Effective mass along ∇x from the ground state's density, in a hexagonal lattice with space group P6₃cm

In the infinite continuum, H = −∇² + (∇²√ρ)/√ρ has ground state √ρ, where

ρ = 1 + 0.15 C₁ − 0.2 C₂
C₁ = [sin(2x − y) − sin(x − 2y) − sin(x + y)] sin z
C₂ = [cos x + cos y + cos(x − y)] sin 2z

The coordinates are the phases of the reciprocal basis vectors, in which ∇² = ∂x² + ∂x∂y + ∂y² + 1.5∂z². For small k along ∇x the lowest band is φ|k|². Bound φ = m/m*, which is also a mean-field condensate's superfluid fraction at this density.

Bounds and percentage ranges are rounded outwards (lower limits down, upper ones up). Percentages come from the printed numbers.

For periodic u, the state √ρ exp(iκ(x + u)) has energy κ²J, where J = ⟨ρ|∇(x + u)|²⟩ is a mean over the cell. The best u is exact to order κ², so φ = min J. Subdividing the cell proves 0.39 ≤ ρ ≤ 1.61, so φ ≥ 0.39. By Cauchy–Schwarz, any conserved current also gives a lower bound. A uniform one gives φ ≥ 1/⟨1/ρ⟩ ≥ 0.94. At fixed x, ρ averages to 1, so no u(x) improves on φ ≤ 1.

Any u has a residual r = ∇·ρ∇(x + u), and correcting it would lower J by exactly ⟨r (−∇·ρ∇)⁻¹ r⟩. Replacing ρ there by its extremes puts the minimum between J − R/0.39 and J − R/1.61, where R = ⟨r (−∇²)⁻¹ r⟩. These 30 waves are needed, with −∇²f = tf:

wave | t | mean square
f₁ = cos(2x − y) sin z − cos(x + y) sin z | 4.5 | 1/2
f₂ = sin x sin 2z | 7 | 1/4
f₃ = sin y sin 2z + sin(x − y) sin 2z | 7 | 1/2
f₄ = sin x | 1 | 1/2
f₅ = sin y + sin(x − y) | 1 | 1
f₆ = cos y cos z − cos(x − y) cos z | 2.5 | 1/2
f₇ = sin(2x − y) + sin(x + y) | 3 | 1
f₈ = sin 2x | 4 | 1/2
f₉ = sin 2y + sin(2x − 2y) | 4 | 1
f₁₀ = cos 2y cos z − cos(2x − 2y) cos z | 5.5 | 1/2
f₁₁ = cos(3x − y) cos z − cos(2x + y) cos z | 8.5 | 1/2
f₁₂ = cos(3x − 2y) cos z − cos(x + 2y) cos z | 8.5 | 1/2
f₁₃ = cos(2x − 3y) cos z − cos(x − 3y) cos z | 8.5 | 1/2
f₁₄ = sin 3x | 9 | 1/2
f₁₅ = sin 3y + sin(3x − 3y) | 9 | 1
f₁₆ = sin(2x − y) cos 2z + sin(x + y) cos 2z | 9 | 1/2
f₁₇ = sin(4x − 2y) + sin(2x + 2y) | 12 | 1
f₁₈ = cos y cos 3z − cos(x − y) cos 3z | 14.5 | 1/2
f₁₉ = sin 3x cos 2z | 15 | 1/4
f₂₀ = sin 3y cos 2z + sin(3x − 3y) cos 2z | 15 | 1/2
f₂₁ = cos 2y cos 3z − cos(2x − 2y) cos 3z | 17.5 | 1/2
f₂₂ = sin(4x − 2y) cos 2z + sin(2x + 2y) cos 2z | 18 | 1/2
f₂₃ = cos(3x − y) cos 3z − cos(2x + y) cos 3z | 20.5 | 1/2
f₂₄ = cos(3x − 2y) cos 3z − cos(x + 2y) cos 3z | 20.5 | 1/2
f₂₅ = cos(2x − 3y) cos 3z − cos(x − 3y) cos 3z | 20.5 | 1/2
f₂₆ = sin x cos 4z | 25 | 1/4
f₂₇ = sin y cos 4z + sin(x − y) cos 4z | 25 | 1/2
f₂₈ = sin(2x − y) cos 4z + sin(x + y) cos 4z | 27 | 1/2
f₂₉ = sin 2x cos 4z | 28 | 1/4
f₃₀ = sin 2y cos 4z + sin(2x − 2y) cos 4z | 28 | 1/2

∇x·∇C₁ = 1.5 f₁ and ∇x·∇C₂ = −f₂ − 0.5 f₃. So u = 0 has r = 0.225 f₁ + 0.2 f₂ + 0.1 f₃ and R = 0.225²×(1/2)/4.5 + 0.2²×(1/4)/7 + 0.1²×(1/2)/7 ≈ 0.00776786, giving 0.9800 ≤ φ ≤ 0.9952. Next vary u in f₁, f₂ and f₃.

−∇·(C₁∇f₁) = (3/8) f₇ − (9/4) f₁₄ − (9/8) f₁₅ − (9/8) f₁₆ + (3/2) f₁₇ + (15/4) f₁₉ + (15/8) f₂₀ − (9/4) f₂₂
−∇·(C₂∇f₁) = −(3/8) f₁₀ + (3/4) f₁₁ + (3/4) f₁₂ + (3/2) f₁₈ + (15/8) f₂₁ − (9/4) f₂₃ − (9/4) f₂₄
−∇·(C₁∇f₂) = −(5/8) f₆ − f₁₀ − (11/8) f₁₁ + (17/8) f₁₈ + (5/2) f₂₁ + (23/8) f₂₃
−∇·(C₂∇f₂) = (1/8) f₅ + (3/8) f₇ + (1/2) f₈ − (25/8) f₂₇ − (27/8) f₂₈ − (7/2) f₂₉
−∇·(C₁∇f₃) = −(5/8) f₆ − f₁₀ − (11/8) f₁₂ + (11/8) f₁₃ + (17/8) f₁₈ + (5/2) f₂₁ + (23/8) f₂₄ − (23/8) f₂₅
−∇·(C₂∇f₃) = (1/4) f₄ − (1/8) f₅ + (3/8) f₇ + (1/2) f₉ − (25/4) f₂₆ + (25/8) f₂₇ − (27/8) f₂₈ − (7/2) f₃₀

With coefficients c₁, c₂ and c₃, J = 1 − 0.225 c₁ − 0.1 c₂ − 0.1 c₃ + 2.25 c₁² + 1.75 c₂² + 3.5 c₃². Near its minimum, u = 0.05 f₁ + 0.029 f₂ + 0.014 f₃ has J ≈ 0.992233 and
r = −0.003 f₂ + 0.002 f₃ + 0.0007 f₄ + 0.000375 f₅ + 0.00403125 f₆ + 0.0004125 f₇ + 0.0029 f₈ + 0.0014 f₉ + 0.0027 f₁₀ + 0.01348125 f₁₁ + 0.0103875 f₁₂ − 0.0028875 f₁₃ + 0.016875 f₁₄ + 0.0084375 f₁₅ + 0.0084375 f₁₆ − 0.01125 f₁₇ + 0.00129375 f₁₈ − 0.028125 f₁₉ − 0.0140625 f₂₀ + 0.002625 f₂₁ + 0.016875 f₂₂ − 0.03500625 f₂₃ − 0.0285375 f₂₄ + 0.0060375 f₂₅ − 0.0175 f₂₆ − 0.009375 f₂₇ − 0.029025 f₂₈ − 0.0203 f₂₉ − 0.0098 f₃₀.
Then R ≈ 0.000167 (its largest parts being 18% from f₂₃, 12% from f₂₄ and 9.5% from f₁₄), so 0.99180 ≤ φ ≤ 0.99213. The best u has the symmetry of ∇x·∇ρ, and all such waves up to a cutoff give:

symmetrized waves in u | J ≤ | φ ≥ | φ ≤ | width/(1 − φ) | time
18 with t ≤ 7 | 0.99223 | 0.99181 | 0.99213 | 4.0% | 1 ms
44 with t ≤ 13 | 0.99218 | 0.99189 | 0.99211 | 2.8% | 15 ms
104 with t ≤ 22.5 | 0.992087 | 0.992012 | 0.992069 | 0.72% | 5 ms
229 with t ≤ 39 | 0.9920581 | 0.9920514 | 0.9920565 | 0.064% | 25 ms
324 with t ≤ 49.5 | 0.9920567 | 0.9920533 | 0.9920559 | 0.033% | 32 ms

So 1.0080077 ≤ m*/m ≤ 1.0080104. Second order in ρ − 1 gives 1 − 0.00776786, which is provably too high, by 2.2% to 2.3% of 1 − φ. Along ∇z, φ lies in [0.96740, 0.96741], so that direction is heavier.

Changing the modulation gives:

ρ | second order | certified φ
1 + 0.075 C₁ − 0.1 C₂ | 0.99806 | [0.99804, 0.99805]
1 − 0.2 C₂ | 0.99786 | [0.99782, 0.99783]
1 + 0.15 C₁ | 0.99438 | [0.99430, 0.99431]